Bounds on ground-state correlations in the t–J model on a chain with four-rings, hexagons and four sites per cell at n = 7/8

Spin-½ electrons move on an infinite one-dimensional lattice with sites A, B, C and D in each cell, and the operators c are projected so that no site is doubly occupied. Each cell's bonds, with the far end's cell offset in brackets, are of two types:
  α: A–C, A–D, B–C, B–D
  β: C–D(1), D–C(1)
Coordination numbers are 2 for A and B, and 4 for C and D.

  H = Σ_bonds [−t T_ij + J(S_i·S_j − (1/4) n_i n_j)],

with T_ij = Σ_σ (c†_iσ c_jσ + h.c.), n_i = n_i↑ + n_i↓ and S_i the spin at i. Here t = 1 and J = 0.4. There are n = 7/8 electrons per site, or 7/2 per cell, and e is the ground-state energy per site. What can be proved about ⟨n(C0) n(D1)⟩ and ⟨T(C0,D1)⟩ and about other local means, in any ground state averaged over the translations and point symmetries of H? Sites are named by position, so B1 is site B of cell 1.

Bounds and proved ranges are rounded outwards (lower ends down, upper ends up), and a tiny safety margin can shift even round values. Percentages and ratios come from the printed numbers.

Averaging also over spin rotations changes none of the means bounded here. The state's expectation values (moments) have the given density, and obey four more kinds of constraint. Minimizing and maximizing a mean over all symmetric moments that do so is a semidefinite program, whose dual certifies the range.

Positivity: ⟨O†O⟩ ≥ 0 for every O on one bond, and for all linear combinations of the following. Operators are taken from windows: those of radius 0 to 7, counted in bonds, around the site A0 hold 1, 3, 8, 16, 24, 32, 40 and 48 sites. The largest supplies c_i. That of radius 2 supplies S_i; n_i; c†_i c_j; c_i c_j; ñ_i c_j; S_i c_j; S_i S_j; S_i c_l. Here a pair i, j is a bond; l is two bonds from i; ñ_i = n_i − 2/3. Adjoints and all spin components are included. Positivity is also imposed for all O on the sites A0 B0 C0 D0 C1. These involve 835 moments and give e ≥ −0.6162.

Energy: a ground state lies below every trial state. Uncorrelated sites, filled at random, have energy −147/1280. A Fermi sea with one fixed spin direction on each site in a doubled cell (a net spin of 0.06 per site, densities that differ by up to 0.54 on equivalent sites) gives e ≤ −0.4288. Matrix-product states of bond dimension 16, 40 and 100 give e ≤ −0.5513, −0.5608 and −0.5629. So the moments' energy is held below −0.5629.

Stationarity: ⟨[H, O]⟩ = 0 for every number-conserving O. A search among O of low degree gave ten independent equations with no new moments, raising the bound to −0.6156. An example follows. We write S_ij = ½ c†_i σ c_j + h.c. (σ being the Pauli matrices).
O = Σ_σ c†_iσ c_jσ − h.c., with i = C0, j = A0, gives after merging equivalent terms
  −2⟨n(A0)⟩ + 2⟨n(C0)⟩ − ⟨T(A0,B0)⟩ + ⟨T(C0,D0)⟩ − 2⟨T(A0,D1)⟩ − 0.1⟨n(A0) T(B0,C0)⟩ + 0.5⟨n(C0) T(A0,B0)⟩ + 0.4⟨S(A0)·S(B0,C0)⟩ − 2⟨S(C0)·S(A0,B0)⟩ − 0.5⟨n(A0) T(C0,D0)⟩ + 0.1⟨n(C0) T(A0,D0)⟩ + 2⟨S(A0)·S(C0,D0)⟩ − 0.4⟨S(C0)·S(A0,D0)⟩ + ⟨n(C0) T(A0,D1)⟩ − 0.2⟨n(D1) T(A0,C0)⟩ − 4⟨S(C0)·S(A0,D1)⟩ + 0.8⟨S(D1)·S(A0,C0)⟩ = 0.
Without stationarity, the moments found at the lowest and highest ⟨n(C0) n(D1)⟩ make it −0.40 and 0.52.

Stability: the state is a ground state of H − μN for some chemical potential μ, so ⟨O†[H − μN, O]⟩ ≥ 0. This is imposed for linear combinations of one-site operators from the window of radius 2. Since μ is unknown, they have to conserve N. For Hermitian O it is the sum rule ⟨[O, [H, O]]⟩ ≥ 0:
  O = n(C0) gives 2⟨T(A0,C0)⟩ + 2⟨T(C0,D1)⟩ ≥ 0;
  O = Sᶻ(C0) gives 0.5⟨T(A0,C0)⟩ − (8/15)⟨S(A0)·S(C0)⟩ + 0.5⟨T(C0,D1)⟩ − (8/15)⟨S(C0)·S(D1)⟩ ≥ 0.

The table has the proved ranges as constraints are added, and then as some are weakened again.
constraints | ⟨n(C0) n(D1)⟩ | ⟨T(C0,D1)⟩ | seconds
single bonds and energy | 0.499 to 0.996 | −0.267 to 0.501 | <0.1
positivity and energy | 0.522 to 0.832 | 0.128 to 0.477 | 10
+ stationarity | 0.564 to 0.777 | 0.139 to 0.432 | 10
+ stability | 0.564 to 0.777 | 0.139 to 0.432 | 8
all four, with the mean-field ceiling −0.4288 | 0.510 to 0.920 | −0.001 to 0.473 | 8
no energy ceiling | 0.499 to 1.000 | −0.001 to 0.475 | 6
no energy ceiling and no stability | 0.499 to 1.000 | −0.477 to 0.475 | 8
For ⟨n(C0) n(D1)⟩, stationarity narrows the range by 31%. With no ceiling it is 2.4 times as wide. For ⟨T(C0,D1)⟩, stationarity narrows the range by 16%. With no ceiling it is 1.6 times as wide, and there stability cuts 50% of the range.

With all constraints, the proved ranges are these, beside uncertified values.
mean | bonds apart | proved range | best trial state | mean field
⟨n(A0)⟩ | 0 | 0.875 to 0.969 | 0.921 | 0.929
⟨n(C0)⟩ | 0 | 0.781 to 0.875 | 0.829 | 0.821
⟨T(C0,D1)⟩ | 1 | 0.139 to 0.432 | 0.277 | 0.218
⟨T(A0,C0)⟩ | 1 | 0.095 to 0.244 | 0.178 | 0.136
⟨T(A0,B0)⟩ | 2 | −0.236 to 0.229 | 0.029 | −0.142
⟨S(C0)·S(D1)⟩ | 1 | −0.354 to 0.104 | −0.112 | −0.083
⟨S(A0)·S(C0)⟩ | 1 | −0.379 to −0.027 | −0.288 | −0.147
⟨S(C0)·S(D0)⟩ | 2 | −0.264 to 0.186 | 0.087 | 0.044
⟨S(A0)·S(B0)⟩ | 2 | −0.452 to 0.235 | 0.056 | 0.214
⟨S(A0)·S(C1)⟩ | 2 | −0.268 to 0.180 | 0.031 | 0.130
⟨S(C0)·S(C2)⟩ | 2 | −0.557 to 0.210 | −0.006 | 0.180
⟨n(C0) n(D1)⟩ | 1 | 0.564 to 0.777 | 0.664 | 0.667
⟨n(A0) n(C0)⟩ | 1 | 0.749 to 0.789 | 0.758 | 0.751
⟨n(A0) n(B0)⟩ | 2 | 0.753 to 0.938 | 0.848 | 0.858
⟨n(C0) n(D0)⟩ | 2 | 0.581 to 0.784 | 0.692 | 0.642
⟨n(A0) n(C1)⟩ | 2 | 0.749 to 0.803 | 0.758 | 0.754

The sign of the spin correlation is antiferromagnetic for ⟨S(A0)·S(C0)⟩, and left open for ⟨S(C0)·S(D1)⟩, ⟨S(C0)·S(D0)⟩, ⟨S(A0)·S(B0)⟩, ⟨S(A0)·S(C1)⟩ and ⟨S(C0)·S(C2)⟩. The ranges exclude none of the mean-field values. The energy itself is known to 12% of the 0.4481 gained over the uncorrelated sites: −0.6156 ≤ e ≤ −0.5629.